Quantum Max Cut on a polyhedron of 9 triangles and 3 pentagons, with weights

On 11 qubits, hᵢⱼ = (1 − SWAPᵢⱼ)/2 projects on a singlet. Bound the top eigenvalue λ of Σ w hᵢⱼ over the 21 edges:
w = 2 on 1–5, 3–5, 5–6, 8–11, 9–11, 10–11
w = 1 on 1–2, 1–7, 2–3, 2–5, 2–10, 3–4, 4–5, 4–6, 4–9, 5–7, 6–7, 7–8, 8–9, 8–10, 9–10

Bounds are rounded outwards (lower ones down, upper ones up). Percentages come from the printed bounds, and the share of λ that the matching achieves is rounded down.

Any state's score bounds λ from below. A maximum cut, {1,3,6,8,9,10} | {2,4,5,7,11}, misses 2–5, 4–5, 5–7, 8–9, 8–10, 9–10, and scores 21/2 as a product state. Singlets on the matching 1–2, 4–9, 5–6, 7–8, 10–11 leave 1/4 on the other edges, and score 7 + 20/4 = 12.

From above, a star of d edges has Σh ≤ (d+1)/2, so the positive parts of 2⟨h⟩ − 1 form a fractional matching. Its dual, yᵢ + yⱼ ≥ w with y = 3/2 on {5,11} and 1/2 on {1,2,3,4,6…10}, gives λ ≤ (27 + 7.5)/2 = 17.25.

Squares of Hermitian operators are nonnegative, and expand by h² = h and {hᵢⱼ, hᵢₖ} = (hᵢⱼ + hᵢₖ − hⱼₖ)/2. Images are under the 6 symmetries generated by (2 7)(3 6)(8 10) and (1 3)(4 7)(8 9).
  (4 − 2(h₁,₂ + h₂,₃ + h₂,₁₀) − h₂,₅)² = 16 − 7(h₁,₂ + h₂,₃ + h₂,₁₀) − 4h₂,₅ − 2(h₁,₃ + h₁,₁₀ + h₃,₁₀) − (h₁,₅ + h₃,₅ + h₅,₁₀), weight 40, 3 images
  (9 − 4(h₁,₅ + h₃,₅ + h₅,₆) − (h₂,₅ + h₄,₅ + h₅,₇))² ≤ 81 − 34(h₁,₅ + h₃,₅ + h₅,₆) − 10(h₂,₅ + h₄,₅ + h₅,₇) − 2(h₁,₂ + h₁,₇ + h₂,₃ + h₃,₄ + h₄,₆ + h₆,₇) (non-edges dropped), weight 16
  (2 − (h₂,₁₀ + h₈,₁₀ + h₉,₁₀ + h₁₀,₁₁))² = 4 − 1.5(h₂,₁₀ + h₈,₁₀ + h₉,₁₀ + h₁₀,₁₁) − 0.5(h₂,₈ + h₂,₉ + h₂,₁₁ + h₈,₉ + h₈,₁₁ + h₉,₁₁), weight 21, 3 images
  (8 − 5(h₈,₁₁ + h₉,₁₁ + h₁₀,₁₁))² = 64 − 30(h₈,₁₁ + h₉,₁₁ + h₁₀,₁₁) − 12.5(h₈,₉ + h₈,₁₀ + h₉,₁₀), weight 19
The weighted sum is ≥ 0, with constant 3×40×16 + 16×81 + 3×21×4 + 19×64 = 4684. Dropping non-edges, each coefficient of −h should reach 312w:
  1–2, 1–7, 2–3, 3–4, 4–6, 6–7: 40×7 + 16×2 = 312
  1–5, 3–5, 5–6: 2×40×1 + 16×34 = 624
  2–5, 4–5, 5–7: 40×4 + 16×10 = 320
  2–10, 4–9, 7–8: 40×7 + 21×1.5 = 311.5, short by 0.5 each
  8–9, 8–10, 9–10: 21×0.5 + 2×21×1.5 + 19×12.5 = 311, short by 1 each
  8–11, 9–11, 10–11: 2×21×0.5 + 21×1.5 + 19×30 = 622.5, short by 1.5 each
Since h ≤ 1, λ ≤ (4684 + 9)/312 < 15.0417.

Diagonalization certifies 13.90209 ≤ λ ≤ 13.90210. Measured from the lower end, the stars are 24% off and these squares 8.2%. At level k of a hierarchy, a semidefinite program finds the best sum of squares of degree-k polynomials in Paulis or swaps:
  Pauli level 1 (16 moments): λ ≤ 18.1181, 30% off
  swap level 1 (208 moments): λ ≤ 14.2821, 2.7% off
  Pauli level 2 (208 moments, 0.2 s): λ ≤ 14.0607, 1.1% off
  swap level 1 plus products of two edges (1000 moments, 2 s): λ ≤ 13.90213, <0.001% off

Uncertified ⟨h⟩ at swap level 1 (in brackets, the top eigenstate), for one edge of each symmetry class: 0.59 (0.55) on 1–2, 0.65 (0.66) on 1–5, 0.12 (0.12) on 2–5, 0.72 (0.75) on 2–10, 0.27 (0.12) on 8–9, 0.59 (0.61) on 8–11. The relaxation puts 17.701 on the 55 pairs within {1…11}, where a total spin ≥ 1/2 allows (11 − 1)(11 + 3)/8 = 17.5. That constraint alone gives 14.2271, closing 14% of the gap.

Total spin 11/2 scores 0. For each lower total spin S, the top eigenvalue, and its bound from swap level 1 with ⟨hS²⟩ = S(S+1)⟨h⟩ imposed:
  S = 9/2, irrep [10,1], dimension 11 − 1 = 10: x/2 ≈ 5.420, where x⁴ − 26x³ + 227x² − 728x + 528 = 0; bound 5.420
  S = 7/2, irrep [9,2], dimension 55 − 11 = 44: 9.582; bound 9.621
  S = 5/2, irrep [8,3], dimension 165 − 55 = 110: 11.421; bound 11.814
  S = 3/2, irrep [7,4], dimension 330 − 165 = 165: 12.985; bound 13.363
  S = 1/2, irrep [6,5], dimension 462 − 330 = 132: 13.902; bound 14.228
Only S = 1/2 has a bound reaching λ.

By the printed squares alone, the matching achieves 12/15.0417 ≥ 79.7% of λ.